Lowest level of a quantum-well structure with 350 meV barriers

In this cross-section the outer rectangles reach to infinity. The inner columns are 5, 6 and 3 nm wide, and the inner rows, from the top, 6 and 5 nm high.

  1   [2]   3    4    5
  6   [7]  [8]  [9]  10
 11  [12]  13  [14]  15
 16   17   18   19   20

Brackets mark the well material, with V = 0 and effective mass m = 0.067. Elsewhere V = 350 meV and m = 0.1. Bound the lowest level E of −∇·c∇ + V in the plane, where c = (38.1/m) meV·nm², and its binding energy below the continuum of the quantum wells. Where is the coarse lower bound's slack?

Bounds, including those on the binding energy, are rounded outwards (lower ones down, upper ones up). Gaps and binding energies come from the printed bounds.

In meV and nm, c = 568.7 in the well and 381.0 outside. Motion along any one column or row costs at least that line's one-dimensional lowest level ε.

line | well widths | ε ≥
column 1, 6, 11, 16 | no well | 350
column 2, 7, 12, 17 | unbounded | 0
column 3, 8, 13, 18 | 6 nm | 67.4
column 4, 9, 14, 19 | 11 nm | 28.1
column 5, 10, 15, 20 | no well | 350
row 1, 2, 3, 4, 5 | 5 nm | 84.8
row 6, 7, 8, 9, 10 | 14 nm | 19.1
row 11, 12, 13, 14, 15 | 5 nm and 3 nm | 84.8
row 16, 17, 18, 19, 20 | no well | 350

The outermost lines put the continuum's edge between 84.889 and 84.890. With ε as the potential along the other axis, and the smaller c throughout, the adiabatic bound is E ≥ 47.3 by columns and 49.0 by rows. Hard walls around a 14×6 nm rectangle give E ≤ 568.7×29π²/882 ≤ 184.6, too high to show binding.

Hersch's method gives each shared border its own number p, and adds p∫ψ² over that border to the energy on one side and −p∫ψ² on the other, which changes nothing in total. Each rectangle then separates into intervals with these Robin coefficients at their ends (c∂ψ/∂n + pψ = 0), and E is at least the lowest rectangle's level. The table gives each interval's two coefficients and its ground state, with rounded constants and coordinates measured within the rectangle, and adds up the exact levels, each rounded down.

rectangle | x ends: ground state | y ends: ground state | level ≥
1 | (open, −325): exp(0.853x) | (−35, open): exp(−0.0919y) | 350 − 277.3 − 3.3 = 69.4
2 | (325, 210): sin(0.361x + 0.56) | (−70, open): exp(−0.123y) | 74.0 − 8.7 = 65.3
3 | (−210, −85): cosh(0.555(6−x) − 0.43) | (−250, open): exp(−0.656y) | 350 − 117.2 − 164.1 = 68.7
4 | (85, 260): cos(0.470x − 0.44) | (−375, open): exp(−0.984y) | 350 + 84.2 − 369.1 = 65.1
5 | (−260, open): exp(−0.682x) | (−200, open): exp(−0.525y) | 350 − 177.5 − 105.0 = 67.5
6 | (open, −335): exp(0.879x) | (35, 35): cos(0.167y − 0.50) | 350 − 294.6 + 10.6 = 66.0
7 | (335, 30): sin(0.268x + 0.43) | (95, 70): cos(0.204y − 0.69) | 40.7 + 23.7 = 64.4
8 | (−30, 110): sin(0.101(6−x) + 0.48) | (275, 250): sin(0.321y + 0.59) | 5.8 + 58.5 = 64.3
9 | (−110, 345): sin(0.120(3−x) + 0.20) | (180, 375): sin(0.318(6−y) + 0.45) | 8.1 + 57.3 = 65.4
10 | (−345, open): exp(−0.906x) | (70, 200): sin(0.278(6−y) + 0.49) | 350 − 312.5 + 29.4 = 66.9
11 | (open, −335): exp(0.879x) | (240, −35): sin(0.160y + 0.25) | 350 − 294.6 + 9.7 = 65.1
12 | (335, 170): sin(0.349x + 0.53) | (365, −95): sinh(0.0830y + 0.13) | 69.2 − 4.0 = 65.2
13 | (−170, −130): cosh(0.468(6−x) − 0.93) | (130, −275): cosh(0.722y + 0.51) | 350 − 83.3 − 198.7 = 68.0
14 | (130, 325): cos(0.455x − 0.47) | (390, −180): sinh(0.305y + 0.48) | 117.6 − 53.0 = 64.6
15 | (−325, open): exp(−0.853x) | (265, −70): sinh(0.118y + 0.17) | 350 − 277.3 − 5.3 = 67.4
16 | (open, −225): exp(0.591x) | (open, −240): exp(0.630y) | 350 − 132.9 − 151.2 = 65.9
17 | (225, 300): sin(0.411(5−x) + 0.48) | (open, −365): exp(0.958y) | 350 + 64.2 − 349.7 = 64.5
18 | (−300, −285): cosh(0.792(6−x) − 1.8) | (open, −130): exp(0.341y) | 350 − 238.8 − 44.4 = 66.8
19 | (285, 195): cos(0.558x − 0.93) | (open, −390): exp(1.02y) | 350 + 118.4 − 399.3 = 69.1
20 | (−195, open): exp(−0.512x) | (open, −265): exp(0.696y) | 350 − 99.9 − 184.4 = 65.7

Hence E ≥ 64.3, set by rectangle 8. Subdividing tightens this. Each row below uses the optimal p on its grid for the lower bound, and Rayleigh–Ritz with piecewise biquadratic functions for the upper one. Those end in exponential tails.

parts per inner side | per open side | numbers p | lower | upper | gap/binding | time
1 | 1 | 31 | 64.94 | 72.75 | 45% | 8 ms
2 | 2 | 142 | 66.62 | 68.08 | 8.5% | 30 ms
4 | 4 | 604 | 67.32 | 67.68 | 2.1% | 70 ms
8 | 8 | 2488 | 67.547 | 67.637 | 0.52% | 0.5 s
16 | 17 | 10676 | 67.610 | 67.633 | 0.13% | 2.5 s

It binds by 17.256 to 17.280 meV (the table divides by the first), where the adiabatic bound allows 35.9 and the certificate 20.6.

With undivided rectangles, the best p makes all 20 levels equal, and their Lagrange multipliers act as probabilities. On the best trial state the 20 inequalities have a total slack of 67.633 − 64.94 ≈ 2.7. The shares, uncertified, are:

rectangle | multiplier | trial probability | slack
7 | 32.0% | 35.3% | 10.1%
8 | 33.5% | 33.4% | 9.3%
2 | 16.8% | 13.2% | 13.8%
12 | 7.5% | 7.5% | 6.3%
9 | 3.7% | 3.8% | 1.5%
3 | 2.0% | 2.1% | 38.5%
13 | 1.6% | 1.9% | 16.8%
6 | 0.9% | 1.0% | <0.1%
1 | 0.7% | 0.6% | 0.3%
14 | 0.6% | 0.5% | 1.4%
4 | 0.1% | 0.1% | 1.5%
the other nine together | 0.6% | 0.6% | 0.5%